Cutting planes from counting electrons and coupling spins: 6 electrons in 8 orbitals of TiCN⁺ with its Ti–C bond stretched to 2.35 Å

TiCN⁺, with its Ti–C bond stretched from 2.05 to 2.35 Å. It lies along z. Bond lengths in Å: C–N 1.17. We keep 6 electrons in 8 localized ROHF/def2-SVP orbitals of the triplet, and freeze the other 28. Filled in the mean field: 1 = σ(Ti–C), 2 = πy(C–N). Half filled: 3 = d(Ti), 4 = dyz(Ti). Empty: 5 = sd(Ti), 6 = dxy(Ti), 7 = σ*(Ti–C), 8 = πy*(C–N).

H = Σ h_pq E_pq + ½ Σ (pq|rs)(E_pq E_rs − δ_qr E_ps), where E_pq = a_p†a_q + b_p†b_q, and a and b annihilate up and down electrons. Our bounds are for this finite model, defined by these rounded integrals, with h_pq = h_qp, (pq|rs) = (qp|rs) = (rs|pq) and all others zero. Repulsion integrals under 6 were replaced by their mean field. All energies are in millihartree.
h11 = −2586, h22 = −2160, h33 = −2262, h44 = −2293, h55 = −2044, h66 = −2226, h77 = −1861, h88 = −1861, h13 = 27, h15 = 95, h17 = 138, h24 = −28, h28 = −213, h35 = 15, h37 = 22, h48 = 5, h57 = 292
(11|11) = 569, (11|22) = 369, (11|33) = 285, (11|44) = 298, (11|55) = 269, (11|66) = 281, (11|77) = 308, (11|88) = 414, (22|22) = 512, (22|33) = 176, (22|44) = 182, (22|55) = 172, (22|66) = 175, (22|77) = 205, (22|88) = 519, (33|33) = 683, (33|44) = 623, (33|55) = 508, (33|66) = 627, (33|77) = 396, (33|88) = 186, (44|44) = 683, (44|55) = 526, (44|66) = 608, (44|77) = 408, (44|88) = 193, (55|55) = 457, (55|66) = 499, (55|77) = 353, (55|88) = 181, (66|66) = 635, (66|77) = 386, (66|88) = 185, (77|77) = 327, (77|88) = 222, (88|88) = 556
(12|12) = 25, (15|15) = 7, (17|17) = 57, (18|18) = 44, (28|28) = 151, (34|34) = 30, (35|35) = 24, (36|36) = 16, (37|37) = 13, (45|45) = 12, (46|46) = 25, (47|47) = 10, (56|56) = 25, (57|57) = 59, (67|67) = 10, (78|78) = 8
(11|15) = −19, (11|17) = −103, (11|28) = 108, (11|37) = −10, (11|57) = −34, (22|13) = 7, (22|17) = −72, (22|24) = −22, (22|28) = −37, (22|48) = 14, (22|57) = −9, (33|13) = −20, (33|15) = −36, (33|17) = 50, (33|24) = 23, (33|28) = 32, (33|35) = −9, (33|37) = −11, (33|48) = −24, (33|57) = −134, (44|13) = −19, (44|15) = −41, (44|17) = 51, (44|24) = 26, (44|28) = 33, (44|35) = −15, (44|37) = −11, (44|48) = −27, (44|57) = −148, (55|13) = −14, (55|15) = −29, (55|17) = 40, (55|24) = 19, (55|28) = 30, (55|35) = −12, (55|37) = −8, (55|48) = −19, (55|57) = −108, (66|13) = −17, (66|15) = −33, (66|17) = 48, (66|24) = 23, (66|28) = 31, (66|35) = −16, (66|37) = −6, (66|48) = −23, (66|57) = −126, (77|13) = −7, (77|15) = −23, (77|24) = 12, (77|28) = 45, (77|37) = −9, (77|48) = −12, (77|57) = −70, (88|13) = 8, (88|17) = −88, (88|24) = −20, (88|28) = −27, (88|37) = −6, (88|48) = 15, (88|57) = −11
(12|18) = 31, (12|27) = −7, (12|78) = −12, (13|17) = −7, (13|57) = 7, (15|57) = 17, (17|24) = 6, (17|28) = −32, (17|57) = −16, (18|27) = −10, (18|78) = −16, (24|28) = 10, (24|57) = −7, (28|48) = −10, (35|37) = −9, (37|57) = 6, (48|57) = 8, (56|67) = −6

How far can a lower bound on the energy E of the lowest triplet be raised by linear inequalities that can be derived by hand, with no new matrix conditions? The variational 2-RDM (two-electron reduced density matrix) lower bound, or bootstrap, is a semidefinite program. Its unknowns are the one- and two-body moments (expectation values), and it minimizes ⟨H⟩ under conditions that the true state meets. The moments that it finds, the minimizer, need not be those of any state. They can be taken real, and averaged over spin rotations and the changes of orbitals' signs that leave H unchanged. For an open shell, averaging over rotations makes the program smaller but the bound weaker. We start with the sum rules ⟨N⟩ = 6, ⟨E_pq N⟩ = 6⟨E_pq⟩ and ⟨S²⟩ = 2, and with ⟨O†O⟩ ≥ 0 for every O that removes two electrons (the P condition), adds two (Q) or moves one (G). At each step we try several further conditions, and keep the cheapest that gains at least three quarters as much as the best.

For orbital 1, say, α1 = a1†a1, β1 = b1†b1, α1′ = 1 − α1, n1 = E11, m1 = 2 − n1, q1 = n1 − 1, S1 is its spin, and z1, s1 and d1 project on zero, single and double occupation. A configuration lists the number of electrons in each orbital. The upper bound comes from a trial state, here the lowest triplet eigenvector, at −9099.942. Its main configurations, with their weights rounded down, are 22110000 96.0%, 20110002 2.9%, 11110011 0.35%, 02110020 0.34%, 12110010 0.11%, 02110002 0.07%. Numbers are computed in floating point unless they are called proved. Proved bounds are rounded outwards. Unproved energies and gains can be off by 1 in their last digit, as we round them so that they add up. Working uses the printed numbers, an expectation value given without working uses the unrounded moments, and a 0 may be a small number rounded.

Step 1. P, Q and G give −9106.583, which leaves a gap of 6.641. We show a few of the moments, rounded, in units of 10⁻⁴. We mostly pick ones that differ a lot from the trial state's, or that a test below depends on.
moment | meaning | trial state | minimizer
n5 | electrons in sd(Ti) | 2 | 379
z2 | πy(C–N) empty | 302 | 344
m1n8 | holes in σ(Ti–C) times electrons in πy*(C–N) | 75 | 392
m2n8 | holes in πy(C–N) times electrons in πy*(C–N) | 1241 | 1445
S2·S3 | spin correlation of πy(C–N) and d(Ti) | 1 | 140
S2·S4 | spin correlation of πy(C–N) and dyz(Ti) | 0 | −408
E71E82 | electrons from σ(Ti–C) to σ*(Ti–C) and from πy(C–N) to πy*(C–N) | 906 | 1379
Against the trial state, the minimizer changes the terms of H that move no electrons by +12.79. Among the others, it saves most on moving two electrons from σ(Ti–C) and πy(C–N) to σ*(Ti–C) and πy*(C–N) (−3.43), then a pair from σ(Ti–C) to σ*(Ti–C) (−3.00), then a pair from σ(Ti–C) to πy*(C–N) (−2.81).

To find the numbered tests, we scan thousands of simple inequalities at the minimizer, and pick a few that it breaks, favouring short ones with a large estimated gain.

(1) X = α1′ + α2′ + β2′ − α8 − β8 takes integer values, so X(X − 1) ≥ 0.
⟨½X(X − 1)⟩ = ⟨α8 + β8 + α1′α2′ + α1′β2′ − α1′α8 − α1′β8 + α2′β2′ − α2′α8 − β2′α8 − α2′β8 − β2′β8 + α8β8⟩ = 365 + 365 + 29 + 70 − 89 − 107 + 344 − 363 − 360 − 360 − 363 + 344 = −125, which is impossible. The trial state gives 9.9.

(2) The spin of dyz(Ti) can couple to πy(C–N) only while that holds one electron, and S2·S4 is −¾ in a singlet and ¼ in a triplet. So S2·S4 ≥ −¾ s2.
⟨¾ s2 + S2·S4⟩ = ¾(292) + (−408) = −189, which is impossible. The trial state gives 29.5.

(3) While d(Ti) holds one electron, the other orbitals have spin ½ or 3/2, to make 1 in all. Then S3·S = ½(S² + S3² − (S − S3)²) is 1 or −½. So S3·S ≤ s3.
⟨S3·S⟩ = ⟨¾ s3 + S1·S3 + S2·S3 + S3·S4 + S3·S5 + S3·S6 + S3·S7 + S3·S8⟩ = ¾(9829) + (−25) + 140 + 2422 + 78 + 17 + 46 + 93 ≈ 10143
⟨s3 − S3·S⟩ = 9829 − 10143 = −314, which is impossible. The trial state gives 0.1.

A triangle inequality says that the probabilities of an occupation pattern on three spin orbitals and of its opposite have a nonnegative sum.
A condition's cost is its number of Lagrange multipliers: one for an equation or inequality, and r(r + 1)/2 for each spin block with r rows, which makes 6304 for P, Q and G. Its gain is the rise in the bound when we add it and solve again.
condition | cost | gain
(1) alone | 1 | 1.279
(2) alone | 1 | 0.084
(3) alone | 1 | 0.167
(1), (2) and (3) | 3 | 1.412
(3) for every choice of orbitals | 8 | 0.244
(2) for every choice of orbitals | 56 | 0.197
(1) for every choice of orbitals | 168 | 1.280
all triangle inequalities | 1120 | 1.966
We keep all triangle inequalities, and the gap falls to 4.675.

Step 2.
moment | meaning | trial state | minimizer
d7 | σ*(Ti–C) doubly occupied | 37 | 85
n5 | electrons in sd(Ti) | 2 | 285
z1 | σ(Ti–C) empty | 45 | 96
m1q3 | holes in σ(Ti–C) times excess electrons in d(Ti) | 1 | −105
E71 | an electron from σ(Ti–C) to σ*(Ti–C) | 458 | 524

(4) X = β1′ + α3 + β3 + α6 + β6 − 1 takes integer values, so X(X − 1) ≥ 0.
⟨½X(X − 1)⟩ = ⟨1 − β1′ − α3 − β3 − α6 − β6 + β1′α3 + β1′β3 + β1′α6 + β1′β6 + α3β3 + α3α6 + β3α6 + α3β6 + β3β6 + α6β6⟩ = 10000 − 139 − 4973 − 4973 − 26 − 26 + 26 + 61 + 1 + 1 + 9 + 1 + 0 + 0 + 1 + 4 = −33, which is impossible. The trial state gives 2.9.

(5) W = S1·S7 − 3 S5·S7 vanishes unless σ*(Ti–C) has an unpaired electron. If only orbital 1 has one too, W ≥ −¾, and if only 5 has, W ≥ −¾. If both have, W is −½ in the quartet and ½ ± ½√13 in the doublets. So, rounding down, W ≥ −(11/8) s7.
⟨(11/8) s7 + S1·S7 − 3 S5·S7⟩ = (11/8)(101) + (−60) − 3(43) ≈ −50, which is impossible. The trial state gives 50. Mixing in 50/100 ≈ 50% of the trial state would repair it, so alone it can close at most that much of the gap.

(6) The spin of σ(Ti–C) can't pair fully with d(Ti), sd(Ti) and σ*(Ti–C) at once. They have spin j ≤ 3/2, and its product with a spin ½ is at least −(j + 1)/2. So S1·(S3 + S5 + S7) ≥ −(5/4) s1.
⟨(5/4) s1 + S1·S3 + S1·S5 + S1·S7⟩ = (5/4)(87) + (−52) + (−49) + (−60) ≈ −52, which is impossible. The trial state gives 39. So alone it can close at most 52/91 ≈ 57% of the gap.

condition | cost | gain
(4) alone | 1 | 0.045
(5) alone | 1 | 0.022
(6) alone | 1 | 0.044
(4), (5) and (6) | 3 | 0.120
(1), (2) and (3) | 3 | 0.033
(4) for every choice of orbitals | 168 | 0.045
(1) for every choice of orbitals | 168 | 0.032
(5) for every choice of orbitals | 336 | 0.058
The last addition has cut the gain of (1), (2) and (3) from 1.412 to 0.033. We keep (4), (5) and (6), and the gap falls to 4.555.

Step 3.
moment | meaning | trial state | minimizer
d8 | πy*(C–N) doubly occupied | 307 | 337
n5 | electrons in sd(Ti) | 2 | 273
s4 | dyz(Ti) singly occupied | 9993 | 9809
S1·S8 | spin correlation of σ(Ti–C) and πy*(C–N) | 8 | 17
E71 | an electron from σ(Ti–C) to σ*(Ti–C) | 458 | 530

(7) The spin of σ(Ti–C) can couple to πy*(C–N) only while that holds one electron. So S1·S8 ≤ ¼ s8.
⟨¼ s8 − S1·S8⟩ = ¼(38) − 17 = −7.5, which is impossible. The trial state gives 2.4. So alone it can close at most 7.5/9.9 ≈ 76% of the gap.

condition | cost | gain
(7) alone | 1 | 0.058
(1), (2) and (3) | 3 | 0.026
(7) for every choice of orbitals | 56 | 0.067
(1) for every choice of orbitals | 168 | 0.024
We keep (7) alone, and the gap falls to 4.497.

Step 4.
moment | meaning | trial state | minimizer
n5 | electrons in sd(Ti) | 2 | 281
s4 | dyz(Ti) singly occupied | 9993 | 9814
m2n8 | holes in πy(C–N) times electrons in πy*(C–N) | 1241 | 1384
n7n8 | electrons in σ*(Ti–C) times electrons in πy*(C–N) | 45 | 272
E71 | an electron from σ(Ti–C) to σ*(Ti–C) | 458 | 519
Against the trial state, the minimizer changes the terms of H that move no electrons by +10.49. Among the others, it saves most on moving an electron from σ(Ti–C) to σ*(Ti–C) (−2.39), then a pair from σ(Ti–C) to πy*(C–N) (−2.09), then a pair from σ(Ti–C) to σ*(Ti–C) (−1.98).

(8) X = α2′ + β2′ + α7 − α8 − β8 takes integer values, so X(X − 1) ≥ 0.
⟨½X(X − 1)⟩ = ⟨α8 + β8 + α2′β2′ + α2′α7 + β2′α7 − α2′α8 − β2′α8 − α2′β8 − β2′β8 − α7α8 − α7β8 + α8β8⟩ = 359 + 359 + 333 + 58 + 65 − 350 − 342 − 342 − 350 − 61 − 75 + 337 = −9, which is impossible. The trial state gives 24.9. So alone it can close at most 9/33.9 ≈ 27% of the gap.

condition | cost | gain
(8) alone | 1 | 0.027
(1), (2) and (3) | 3 | 0.083
(8) for every choice of orbitals | 168 | 0.027
(1) for every choice of orbitals | 168 | 0.082
The last addition has raised the gain of (1), (2) and (3) from 0.026 to 0.083. We keep (1), (2) and (3), and the gap falls to 4.414.

One more scan finds no promising inequality that differs much from the earlier tests, so we stop.

Erdahl's T1 condition is ⟨O†O + OO†⟩ ≥ 0 for any sum O of products of three annihilators. The three-body terms cancel. T2 is like T1, but for products of a creator followed by two annihilators. T2′ extends T2 by letting each of its two squares add its own single annihilators, on any of the same orbitals, to O.
These four additions cost 1127, and close 34% of the gap. Leaving out each addition in turn would lose 0.550, 0.114, 0.115 and 0.083. For comparison, P, Q and G would leave 1.167 with all of T1 at a cost of 15792, or 0.157 with all of T2′ at a cost of 164856. On top of all of T2′, our inequalities would add next to nothing.

For the member of the multiplet with Sz = S, which S₊ annihilates, instead of the average over rotations, P, Q and G alone would cost 18200 and leave an energy gap of 4.302.

For the conditions that we kept, the Lagrange multipliers write H as a constant plus terms with nonnegative expectation values (a sum-of-squares certificate, too long to print). Rounding them and the trial state, checking in exact arithmetic and rounding the result outwards proves −9104.357 ≤ E ≤ −9099.942.
Evaluating the certificate in the trial state shows where the remaining gap is, rounded so as to add up: 0.763 in P, 0.610 in Q, 2.648 in G, 0.157 in all triangle inequalities, 0.104 in (4), (5) and (6), 0.045 in (7) and 0.087 in (1), (2) and (3).